Classical Heisenberg spins on the fcc lattice, with J₁, J₂, J₃, J₄ and J₅

The infinite fcc lattice consists of the integer points (x, y, z) with x + y + z even, with metric R² = x² + y² + z². Each site has a classical unit vector S in three dimensions, and H = Σ J Sᵢ·Sⱼ, counting each pair once, with couplings labelled by symmetry class.

class | R² | example | pairs per site
1 | 2 | (0,0,0) to (1,1,0) | 6
2 | 4 | (0,0,0) to (2,0,0) | 3
3 | 6 | (0,0,0) to (2,1,1) | 12
4 | 8 | (0,0,0) to (2,2,0) | 6
5 | 10 | (0,0,0) to (3,1,0) | 12

Bound the ground-state energy per site, E₀, for (J₁, J₂, J₃, J₄, J₅) = (5, 1, 2, −1, 1), (8, 5, −5, −3, 1), (20, −10, −6, −2, 3) and (10, 5, 1, 1, −1).

The Luttinger–Tisza method relaxes |S| = 1 on every site to ⟨|S|²⟩ = 1 on average. The energy is then a quadratic form in Fourier modes, so E₀ ≥ min λ(k), where λ is Λ = ½ Σ J e^(ik·r), summed over the separations r. Here k·r = ux + vy + wz.
Λ = 2J₁(cos u cos v + cos u cos w + cos v cos w) + J₂(cos 2u + cos 2v + cos 2w) + 4J₃(cos 2u cos v cos w + cos u cos 2v cos w + cos u cos v cos 2w) + 2J₄(cos 2u cos 2v + cos 2u cos 2w + cos 2v cos 2w) + 2J₅(cos 3u cos v + cos 3u cos w + cos u cos 3v + cos u cos 3w + cos 3v cos w + cos v cos 3w)

Symmetric points of the zone give:
k₁ = (0°, 0°, 0°): 6J₁ + 3J₂ + 12J₃ + 6J₄ + 12J₅
k₂ = (180°, 0°, 0°): 3J₂ + 6J₄ − 2J₁ − 4J₃ − 4J₅
k₃ = (180°, 90°, 0°): J₂ + 4J₃ − 2J₁ − 2J₄ − 4J₅
k₄ = (90°, 90°, 90°): 6J₄ − 3J₂

For (5, 1, 2, −1, 1), in terms of each class's mean C = ⟨Sᵢ·Sⱼ⟩, the energy per site is E = 30C₁ + 3C₂ + 24C₃ − 6C₄ + 12C₅ ≥ −75. A squared sum of the spins a, b, c, … of a cluster is never negative, and averaging it over the cluster's symmetry images constrains these means. Brackets give the classes of its pairs.
On the tetrahedron a (1,−1,0), b (0,2,0), c (−1,0,1), d (2,1,1) [ac, ad, bc, bd in class 3; ab, cd in 5], ⟨|a + b + c + d|²⟩ = 4 + 8C₃ + 4C₅, so L₁ = 1 + 2C₃ + C₅ ≥ 0.
On the rectangle a (0,1,−1), b (0,0,0), c (2,2,0), d (2,1,1) [ab, cd in 1; ac, bd in 3; ad, bc in 4], ⟨|b + d − a − c|²⟩ = 4 − 4C₁ + 4C₃ − 4C₄, so L₂ = 1 − C₁ + C₃ − C₄ ≥ 0.
On the tetrahedron a (0,0,0), b (3,1,0), c (3,0,1), d (0,1,1) [ad, bc in 1; ab, ac, bd, cd in 5], ⟨|a + b + c + d|²⟩ = 4 + 4C₁ + 8C₅, so L₃ = 1 + C₁ + 2C₅ ≥ 0.
On the octahedron a (0,0,0), b (2,0,0), c (1,1,0), d (1,0,1), e (0,1,1), f (2,1,1) [ac, ad, ae, bc, bd, bf, cd, ce, cf, de, df in 1; ab, ef in 2; af, be in 3], ⟨|a + b + 2c + 2d + e + f|²⟩ = 12 + 44C₁ + 4C₂ + 4C₃, so L₄ = 3 + 11C₁ + C₂ + C₃ ≥ 0. So E + 25 = 8L₁ + 5L₂ + 2L₃ + 3L₄ + (1 − C₄) ≥ 0.
In floating point, λ = 63, −25, −3, −9 at the symmetric points. The least found is −25, at k₂.
Collinear spins at azimuth k·r on the site at r, with k = (180°, 0°, 0°), all at polar angle 90° (as whenever none is given), have C = (−1/3, 1, −1/3, 1, −1/3) and E = −25. So E₀ = −25. Relative to the size of the upper bound, the gaps were 200% (bonds) and 0 (squares). The lower bound used only ⟨|S|²⟩ = 1, so it holds for every mode. The uniform mode has eigenvalue 63, so at magnetization M, E ≥ −25 + 88M², and a field h ≥ 176, which adds −hM, saturates the spins.

For (8, 5, −5, −3, 1), E = 48C₁ + 15C₂ − 60C₃ − 18C₄ + 12C₅ ≥ −153.
On the square a (0,0,0), b (2,0,0), c (0,2,0), d (2,2,0) [ab, ac, bd, cd in 2; ad, bc in 4], ⟨|a + b + c + d|²⟩ = 4 + 8C₂ + 4C₄, so L₅ = 1 + 2C₂ + C₄ ≥ 0.
On the octahedron a (1,0,−1), b (0,1,−1), c (0,0,0), d (2,2,0), e (2,1,1), f (1,2,1) [ab, ac, bc, de, df, ef in 1; ad, ae, bd, bf, ce, cf in 3; af, be, cd in 4], ⟨|a + b + c − d − e − f|²⟩ = 6 + 12C₁ − 12C₃ − 6C₄, so L₆ = 1 + 2C₁ − 2C₃ − C₄ ≥ 0.
On a (1,1,−2), b (0,0,0), c (2,0,0), d (1,1,0), e (0,2,0), f (2,2,0), g (1,0,1), k (0,1,1), l (2,1,1), m (1,2,1) [bd, bg, bk, cd, cg, cl, de, df, dg, dk, dl, dm, ek, em, fl, fm, gk, gl, km, lm in 1; ad, bc, be, cf, ef, gm, kl in 2; ab, ac, ae, af, bl, bm, ck, cm, eg, el, fg, fk in 3; bf, ce in 4; ag, ak, al, am in 5], ⟨|2a − b − c + 2d − e − f + 2g + 2k + 2l + 2m|²⟩ = 28 + 16C₁ + 32C₂ − 48C₃ + 4C₄ + 32C₅, so L₇ = 7 + 4C₁ + 8C₂ − 12C₃ + C₄ + 8C₅ ≥ 0. So E + 33 = (3/2)L₅ + 21L₆ + (3/2)L₇ ≥ 0.
Here λ = −3, −3, −29, −33 at the symmetric points. The least found is −33, at k₄.
Collinear spins with k = (90°, 90°, 90°) have C = (0, −1, 0, 1, 0) and E = −33. So E₀ = −33. The gaps were 364% (bonds) and 0 (squares).

For (20, −10, −6, −2, 3), E = 120C₁ − 30C₂ − 72C₃ − 12C₄ + 36C₅ ≥ −270.
On the rectangle a (0,0,0), b (2,0,0), c (0,1,1), d (2,1,1) [ac, bd in 1; ab, cd in 2; ad, bc in 3], ⟨|b + d − a − c|²⟩ = 4 + 4C₁ − 4C₂ − 4C₃, so L₈ = 1 + C₁ − C₂ − C₃ ≥ 0.
On the regular tetrahedron a (0,0,0), b (1,1,0), c (1,0,1), d (0,1,1) [all pairs in class 1], ⟨|a + b + c + d|²⟩ = 4 + 12C₁, so L₉ = 1 + 3C₁ ≥ 0.
On the sites of L₁, ⟨|a + b − c − d|²⟩ = 4 − 8C₃ + 4C₅, so L₁₀ = 1 − 2C₃ + C₅ ≥ 0. So E + 82 = (27/2)L₃ + 12L₆ + 30L₈ + (35/2)L₉ + 9L₁₀ ≥ 0.
Here λ = 42, −70, −82, 18 at the symmetric points. The least found is −82, at k₃.
Coplanar spins with k = (180°, 90°, 0°) have C = (−1/3, 1/3, 1/3, −1/3, −1/3) and E = −82. So E₀ = −82. The gaps were 229% (bonds) and 0 (squares).

For (10, 5, 1, 1, −1), E = 60C₁ + 15C₂ + 12C₃ + 6C₄ − 12C₅ ≥ −105.
On the sites of L₇, ⟨|b + c + d + e + f + g + k + l + m − a|²⟩ = 10 + 40C₁ + 10C₂ + 8C₃ + 4C₄ − 8C₅, so L₁₁ = 5 + 20C₁ + 5C₂ + 4C₃ + 2C₄ − 4C₅ ≥ 0. So E + 15 = 3L₁₁ ≥ 0.
Here λ = 81, 1, −9, −9 at the symmetric points. The least found is −15, at k = (129.2°, 97.6°, 40.2°).
Coplanar spins with k = (90°, 135°, 45°) have C = (−1/6, −1/3, 1/6, 0, 1/6) and E = −15. So E₀ = −15. The gaps were 600% (bonds) and 0 (squares).